Contact forces on a line: energy bounds for ABCD with masses 1 : 2 : 1 : 1

Particles on a continuous line, at zero total momentum, have H = Σpᵢ²/2mᵢ − Σgᵢⱼ δ(xᵢ − xⱼ), with ħ = 1, masses m_A = 1, m_B = 2, m_C = 1 and m_D = 1, and couplings g_AB = 4, g_AC = 3, g_AD = 0, g_BC = 4, g_BD = 4 and g_CD = 1. Bound the bottom E of the spectrum of ABCD, and test its stability.

Bounds given as decimals are rounded outwards (lower ones down, upper ones up), and decimal values of ε down. Percentages come from the printed numbers.

Pairs. If the kinetic energy is shared out as Σaᵢⱼpᵢⱼ², with pᵢⱼ conjugate to xᵢ − xⱼ, each attractive pair contributes at least −g²/4a. With μ the reduced mass, the naive a = 1/(6μ) drops the pairs' overall motion, and Hall and Post's a = (mᵢ + mⱼ)/(2μΣm) does not. Their optimized version also mixes spectators' momenta into each pᵢⱼ (particles are numbered alphabetically). Percentages are gaps to the best upper bound, relative to its size.
The attractive pairs AB, AC, BC, BD and CD get a = (1/4, 1/3, 1/4, 1/4, 1/3) and E ≥ −16 − 27/4 − 16 − 16 − 3/4 = −111/2 (128%), or a = (9/20, 2/5, 9/20, 9/20, 2/5) and E ≥ −80/9 − 45/8 − 80/9 − 80/9 − 5/8 = −395/12 (35%). With p₁₂ = (p₁ − p₂)/2 − (7/37)p₃ − (32/111)p₄, p₁₃ = (p₁ − p₃)/2 − (5/296)p₂ − (3/74)p₄, p₂₃ = (p₂ − p₃)/2 + (37/212)p₁ + (13/53)p₄, p₂₄ = (p₂ − p₄)/2 + (49/145)p₁ + (91/290)p₃ and p₃₄ = (p₃ − p₄)/2 + (61/394)p₁ + (39/394)p₂, the shares can be a = (0.5499, 0.4729, 0.5352, 0.6243, 0.1839), rounded down, and E ≥ −27.28 (12%).

Orderings. Cut space into the orderings of the particles, and split each contact's g into shares y and y′ for the two orderings that meet there. In one ordering, give the particles numbers u that step up by y from left to right. Completing the squares |∂ᵢΨ + 2mᵢuᵢΨ|², with Σmu shifted to 0, absorbs those shares and leaves the energy ε = −2[Σmu² − (Σmu)²/Σm], so E ≥ min ε. One choice is y = g/2. Another is Barta's, 2mᵢuᵢ = −∂ᵢ ln ψ for ψ = exp(−Σκᵢⱼ|xᵢ − xⱼ|) with κ = μg, and then ε is ψ's local energy. Mirror images are counted together.
Here κ = 8/3 (AB), 3/2 (AC), 0 (AD), 8/3 (BC), 8/3 (BD) and 1/2 (CD).
ordering | ε for y = g/2 | 2mu from ψ | its ε
ABCD | −26 | −25/6, −8/3, 11/3, 19/6 | −799/36
ABDC | −26 | −25/6, −8/3, 13/6, 14/3 | −853/36
ACBD | −178/5 | −25/6, −5/3, 8/3, 19/6 | −607/36
ACDB | −118/5 | −25/6, −5/3, −13/6, 8 | −341/12
ADBC | −112/5 | −25/6, −19/6, 8/3, 14/3 | −949/36
ADCB | −67/5 | −25/6, −19/6, −2/3, 8 | −359/12
BACD | −142/5 | −8, 7/6, 11/3, 19/6 | −341/12
BADC | −58/5 | −8, 7/6, 13/6, 14/3 | −359/12
BCAD | −123/5 | −8, 2/3, 25/6, 19/6 | −359/12
BDAC | −18 | −8, 13/6, 7/6, 14/3 | −359/12
CABD | −178/5 | −14/3, −7/6, 8/3, 19/6 | −661/36
CBAD | −112/5 | −14/3, −8/3, 25/6, 19/6 | −949/36
Halving is limited by ACBD, where u = (0, 3/2, 7/2, 11/2) and E ≥ −2[57 − 14²/5] = −178/5 (46%). Barta's choice is limited by ADCB, and gives E ≥ −359/12 (23%).

Best shares. Maximizing min ε, with y + y′ ≥ g at each contact, is a convex problem, whose solution is rounded here. The last column compares its multipliers with the orderings' probabilities in the best one-term trial state, each rounded so that they add up to 1.
ordering | y | ε | probability
ABCD | 1.829, 2.272, 0.018 | −24.52 | 0.112 / 0.117
ABDC | 1.616, 1.863, 0.982 | −24.53 | 0.088 / 0.087
ACBD | 1.393, 1.728, 1.389 | −24.53 | 0.113 / 0.130
ACDB | 1.322, −0.014, 2.611 | −24.52 | 0.064 / 0.060
ADBC | 0.34, 2.137, 1.779 | −24.52 | 0.088 / 0.085
ADCB | 0.45, 1.014, 2.221 | −24.54 | 0.056 / 0.052
BACD | 2.171, 1.393, −0.172 | −24.53 | 0.073 / 0.068
BADC | 2.384, 0.372, 1.172 | −24.53 | 0.054 / 0.050
BCAD | 2.091, 1.607, −0.45 | −24.53 | 0.073 / 0.066
BDAC | 2.676, −0.372, 1.678 | −24.53 | 0.061 / 0.056
CABD | 1.607, 1.613, 1.324 | −24.53 | 0.109 / 0.122
CBAD | 1.909, 2.387, −0.34 | −24.52 | 0.109 / 0.107
So E ≥ −24.54, and with six decimals in y, E ≥ −24.53 (0.57%, 0.09 s).

Upper bounds. The state exp(−Σ c × gap between neighbours) is continuous if each rate c depends only on the two groups that the gap separates, and an ordering then has weight Π1/c, as does its mirror image.
Barta's ψ has c = 25/6 (A|BCD), 8 (B|ACD), 14/3 (C|ABD), 19/6 (D|ABC), 41/6 (AB|CD), 35/6 (AC|BD) and 22/3 (AD|BC), and the weighted mean of its ε gives E ≤ −24.14. Rates (4.4, 7.6, 4.7, 3.5, 6.9, 6.2, 7.1) give −24.31, and a sum of six such terms gives −24.39 (4.1 s).

Result. The same method bounds the fragments, whose energies are the break-up thresholds. For the whole cluster, −24.53 ≤ E ≤ −24.39. The thresholds obey E(ABC) ≥ −16.83, E(BCD) ≥ −12.55, E(ABD) ≥ −10.99 and E(BD) + E(AC) ≥ −7.59, and the rest are no lower than the last, so ABCD is stable by at least 7.5.